The lowest S level of four bosons on a centre of charge 4: Temple's bound with correlated Gaussians

Four identical spinless bosons of unit mass and charge −1 move around a fixed charge Z = 4. In the continuum and in atomic units, H = Σᵢ(pᵢ²/2 − 4/rᵢ) + Σᵢ<ⱼ 1/rᵢⱼ. The sector S has L = 0 and even parity, with multiplets at E₁ ≤ E₂ ≤ …. Enclose E₁.

Bounds and ranges are rounded outwards (lower ends down, upper ends up), with c and η rounded up, and ρ − U down. The tables' gaps and shares come from the printed numbers.

Without repulsion S begins with 1s⁴ at −32; 1s³2s at −26. With hydrogenic orbitals of charge ζ, the repulsion in 1s⁴ S is, in Slater integrals, 6F⁰(1s,1s) = (15/4)ζ ≤ 3.7500ζ. So E₁ ≤ (2)(ζ² − 8ζ) + 3.7500ζ, or −18.757 at ζ = 3.06. Temple's inequality needs a proved ρ ≤ E₂ above the trial energy U, and −26 falls 7.2 short of this one. Bazley's inequality 1/r₁₂ ≥ P(P r₁₂ P)⁻¹P gives solvable Hamiltonians below H, where P projects on pairs from a set of hydrogenic and compact Slater-type orbitals. All omitted orbitals of each l are lowered to the first of them (marked ≥) and feel no repulsion, so the lowest state that uses one is infinitely degenerate, and caps every bound.
orbitals | states | cap (core + omitted orbitals) | E₁ ≥ | E₂ ≥
no repulsion | – | – | −32 | −26
1s–2s | 5 | S + ≥3s at −19.30 | −20.96 | −19.30
1s–4s | 35 | S + ≥5s at −18.69 | −20.92 | −18.69
1s–4s + 5 compact | 247 | S + ≥5s at −17.83 | −19.63 | −17.83
1s–6s, 2p + 9 compact | 1642 | S + ≥7s at −17.59 | −19.46 | −17.60
1s–6s, 2p–3p + 25 compact | 26663 | S + ≥7s at −17.53 | −19.37 | −17.54
We take ρ = −17.54.

Let ψ be a normalized sum of Gaussians exp(−Σ aᵢⱼ rᵢ·rⱼ), projected on S. Put U = ⟨H⟩, R = (H − U)ψ and σ = ‖R‖. No spectrum lies between E₁ and ρ, so ⟨(H − E₁)(H − ρ)⟩ ≥ 0, which is Temple's E₁ ≥ U − σ²/(ρ − U). Gaussians lack cusps, so it can pay to discount R at high momenta. Inserting a weight 1/(H + c) > 0 replaces σ² by (ρ + c)⟨R,(H + c)⁻¹R⟩. Split H into kinetic and potential energy, T + V. In this sector H ≥ −19.37, so a dilation gives 0.76T + V ≥ −19.37/0.76. Hence H + c ≥ 0.24(T + 4) for c = 26.45 ≥ 0.24 × 4 + 19.37/0.76. As (ρ + c)/0.24 ≤ 37.2, the weighted bound is E₁ ≥ U − 37.2η/(ρ − U), for any η ≥ ⟨R,(T + 4)⁻¹R⟩. In ball arithmetic, with gaps relative to a binding energy of about 1.97:
Gaussians | U | ρ − U | σ² | Temple | η | weighted | its gap | seconds
1 | −17.769 | 0.229 | 194 | −865 | 1.43 | −251 | 12000% | 0.1
8 | −19.244 | 1.70 | 55.1 | −51.7 | 0.0270 | −19.835 | 30% | 0.9
30 | −19.2728 | 1.73 | 16.9 | −29.05 | 0.00153 | −19.3057 | 1.7% | 3.8
80 | −19.27427 | 1.73 | 6.26 | −22.90 | 1.20×10⁻⁴ | −19.27686 | 0.13% | 16
200 | −19.2743836 | 1.73 | 1.51 | −20.148 | 7.74×10⁻⁶ | −19.274551 | 0.0085% | 95
450 | −19.2743896 | 1.73 | 0.576 | −19.608 | 1.01×10⁻⁶ | −19.2744114 | 0.0011% | 480

To get η, use 1/(T + 4) ≤ 2.61 Σ t·exp(−tT) over t = 0.1, 0.01, …. For three of the bases, here is ⟨R,exp(−tT)R⟩ with its rounded share of the sum. At all smaller t it's replaced by σ².
t | eight Gaussians | 80 Gaussians | 450 Gaussians
0.1 | 0.0125 (12%) | 3.02×10⁻⁵ (6.6%) | 2.39×10⁻⁷ (6.2%)
0.01 | 0.422 (41%) | 0.00144 (31%) | 1.42×10⁻⁵ (37%)
0.001 | 2.88 (28%) | 0.0149 (33%) | 1.34×10⁻⁴ (35%)
10⁻⁴ | 13.7 (13%) | 0.0790 (17%) | 5.34×10⁻⁴ (14%)
10⁻⁵ | – | 0.325 (7.1%) | 0.00178 (4.6%)
10⁻⁶ | – | 1.62 (3.5%) | 0.00665 (1.7%)
10⁻⁷ | – | – | 0.0245 (0.63%)
the rest | 55.1 (5.9%) | 6.26 (1.5%) | 0.576 (1.7%)

The last bound loses 37.2 × 1.01×10⁻⁶/1.73 = 2.17×10⁻⁵, where Temple's loses 0.576/1.73 = 0.333. Down the ladder the residual's effective kinetic energy σ²/η runs 140, 2000, 11000, 52000, 200000, 570000, against ⟨T⟩ ≈ 19.3. The earlier U lie 1.1, 1.1, 1.0, 1.0 and 0.78 times their η above the last U, whereas the bound has to allow for an error of 21.5η. The weighted bound first beats the comparison's −19.37 at 30 Gaussians. With ρ = −26 or −19.30 there would be no bound. Choosing the share of T and c afresh, the last gap would be 0.0028% with ρ = −18.69, 0.0013% with ρ = −17.83, 0.0011% with ρ = −17.60 and 0.0011% if ρ reached −17.47, a separate upper bound on E₂.

Thus −19.2744114 ≤ E₁ ≤ −19.2743896, with the lower bound from the weighted column at 450 Gaussians. The S continuum starts at the lowest S level of three bosons, which a separate calculation puts in [−17.299959, −17.299951]. So E₁ is bound by 1.974430 to 1.974461. By Eckart, at most (U − E₁)/(ρ − E₁) ≤ 2.18×10⁻⁵/1.73 ≤ 1.3×10⁻⁵ of ψ's weight is in other levels. Uncertified, ψ has ⟨rᵢ⟩ = 0.5313, ⟨rᵢⱼ⟩ = 0.8034, ⟨1/rᵢ⟩ = 3.0617 and ⟨1/rᵢⱼ⟩ = 1.740, so ⟨V⟩ = −16 × 3.0617 + 6 × 1.740 ≈ −38.55.

The same method at other charges:
Z | ρ without repulsion | ρ with Bazley's | Gaussians | U | η | weighted
6 | −58.5 | −44.96 | 450 | −51.7726252 | 1.69×10⁻⁶ | −51.7726506
10 | −162.5 | −138.81 | 450 | −164.7738417 | 3.16×10⁻⁶ | −164.7738865
18 | −526.5 | −482.51 | 450 | −582.7754325 | 9.49×10⁻⁶ | −582.775549